Density-matrix conditions for a C₁₀H₁₀ hydrocarbon with one octagon in the Pariser–Parr–Pople model

The molecule is C₁₀H₁₀, with the SMILES C=C1C=CC=CC=CC1=C. Its 10 carbons, numbered in that order, have one π orbital each, and the 10 bonds are 1–2–…–10 and 2–9. The Hamiltonian is H = −Σ tᵢⱼhᵢⱼ + U Σ nᵢ↑nᵢ↓ + Σ Vᵢⱼ(nᵢ − 1)(nⱼ − 1), where hᵢⱼ = Σσ (c†ᵢσ cⱼσ + h.c.) hops along a bond. The hopping tᵢⱼ is 2.2 eV on 2–3, 2–9, 4–5, 6–7 and 8–9, and 2.6 eV on the other bonds, with U = 11.26 eV. The geometry is idealized as flat, with bonds of 1.4 Å, regular rings and radial bonds from the rings. The last sum has each pair of atoms once. At r Å apart, Vᵢⱼ is Ohno's form U/√(1 + (Ur/14.4)²) rounded to 0.01 eV, which at the shortest distances gives 7.59 eV at 1.40 Å, 5.42 eV at 2.33 Å and 5.17 eV at 2.472 Å.

We bound E₀, the lowest energy of this finite lattice model with 10 π electrons and any spin, by minimizing ⟨H⟩ under conditions that every two-electron density matrix obeys. The dual solutions are verified in interval arithmetic.

Bounds are rounded outwards (lower ones down, upper ones up). Gaps, gains and their percentages come from the printed numbers.

The Hückel levels are ±5.124, ±3.877, ±3.613, ±1.614 and ±1.026 eV, so 10 free electrons close a shell below a gap of 2.052 eV. The best determinant found, which breaks spin symmetry with |n↑ − n↓| up to 0.20, gives E₀ ≤ −20.2800 eV and a Lanczos vector of spin 0 over 63,504 determinants gives E₀ ≤ −21.9084 eV, a correlation energy of 1.6284 eV.

Averaged over spin rotations and the symmetry (1↔10, 2↔9, 3↔8, 4↔7, 5↔6), the one- and two-electron density matrices have 1355 distinct entries, which fix ⟨H⟩ and are tied by ⟨Σnᵢ⟩ = 10 and ⟨c†c(Σnᵢ − 10)⟩ = 0. Condition D asks for ⟨A†A⟩ ≥ 0 for every combination A of products cc, which gives blocks of 55 singlet and 45 triplet pairs. Alone, it lets all 45 electron pairs take the ground state of two electrons with the one-body terms divided by 9, after the products of charges are expanded. That energy is at least −7.2724 eV for a singlet and −7.2624 eV for a triplet, so E₀ ≥ 221.39 + 45×(−7.2724) = −105.8680 eV. This puts 4.91 electrons in one orbital.

Q does the same for c†c†, and G for c†c less a constant, with 100 charge and 100 spin operators. T1 and T2 ask for ⟨A†A + AA†⟩ ≥ 0 with A made of ccc or of c†cc, in which three-electron terms cancel. Here their terms lie on at most two atoms or on one of the 12 connected triples. Symmetry splits the blocks further.

conditions | largest block | seconds | E₀ ≥ | gap/correlation energy
DQ | 30 | 1.5 | −65.511 | 2678%
DG | 50 | 7.4 | −22.180 | 17%
DQG | 50 | 7.8 | −22.1467 | 15%
DQG + T1 | 57 | 9.5 | −22.1218 | 13%
DQG + T2 terms within a bond | 50 | 8.0 | −22.1467 | 15%
DQG + T2 terms on any two atoms | 140 | 12 | −22.0993 | 12%
DQG + T1 + T2 | 176 | 21 | −22.0479 | 8.6%

The optima found violate the missing conditions by these lowest eigenvalues, for A with a unit vector of coefficients over distinct products of spin orbitals.

optimum | Q (singlet, triplet) | G (charge, spin) | T1 (spin ½, 3/2) | T2 (spin ½, 3/2)
D | −3.5, −3.5 | −18, −20 | −3.5, −1.4 | −11, −11
DQ | imposed | −4.0, −3.0 | −0.50, −0.50 | −4.0, −2.0
DG | −0.030, −0.0076 | imposed | −0.011, −0.0011 | −0.013, −0.0064
DQG | imposed | imposed | −0.0030, −0.00076 | −0.0076, −0.0052
DQG + T1 | imposed | imposed | imposed | −0.0068, −0.0042

A most violated T2 operator at the DQG optimum has 2%, 84% and 14% of its weight on one, two and three atoms. Of the 0.0988 eV that T1 and T2 gain together, T1 alone brings 25% and T2 within bonds 0%. Taking one block out of DQG lowers its unrounded bound (in eV) by 35.288 for G's charge block, 0.321 for G's spin block, 0.021 for D's singlets, 0.021 for Q's singlets, 0.005 for D's triplets and 0.005 for Q's triplets. Some of the uncertified optimal moments compare with the symmetry-averaged trial state's as follows.

moment | DQ | DQG | all five | trial state
⟨n₁↑n₁↓⟩ | 0.000 | 0.156 | 0.159 | 0.164
⟨n₂↑n₂↓⟩ | 0.000 | 0.185 | 0.192 | 0.193
⟨n₃↑n₃↓⟩ | 0.000 | 0.173 | 0.178 | 0.181
⟨n₄↑n₄↓⟩ | 0.000 | 0.176 | 0.181 | 0.183
⟨n₅↑n₅↓⟩ | 0.000 | 0.175 | 0.182 | 0.184
⟨h₁₂⟩ | 0.000 | 1.647 | 1.658 | 1.692
⟨h₂₃⟩ | 0.000 | 0.676 | 0.664 | 0.635
⟨h₂₉⟩ | 0.000 | 0.606 | 0.604 | 0.573
⟨h₃₄⟩ | 0.000 | 1.612 | 1.631 | 1.660
⟨h₄₅⟩ | 0.000 | 0.756 | 0.737 | 0.705
⟨S₁·S₂⟩ | 0.000 | −0.402 | −0.398 | −0.405
⟨S₂·S₃⟩ | 0.000 | −0.088 | −0.075 | −0.066
⟨S₂·S₉⟩ | 0.000 | −0.067 | −0.061 | −0.048
⟨S₃·S₄⟩ | 0.000 | −0.385 | −0.384 | −0.390
natural occupation 4 | 1.000 | 1.884 | 1.884 | 1.900
natural occupation 5 | 1.000 | 1.846 | 1.854 | 1.876
natural occupation 6 | 1.000 | 0.154 | 0.146 | 0.124
natural occupation 7 | 1.000 | 0.116 | 0.116 | 0.100

As the electron number N varies, the first three rungs give these lower bounds.

N | best determinant | trial spin | E₀ ≤ | DQ | DG | DQG | last gap/correlation energy
8 | −18.927 | 0 | −20.071 | −43.434 | −20.752 | −20.595 | 46%
9 | −22.253 | 1/2 | −23.504 | −56.463 | −24.267 | −24.107 | 48%
10 | −20.2800 | 0 | −21.9084 | −65.511 | −22.180 | −22.1467 | 15%
11 | −10.993 | 1/2 | −12.244 | −45.203 | −13.186 | −12.847 | 48%
12 | 3.593 | 0 | 2.449 | −20.914 | 1.409 | 1.925 | 46%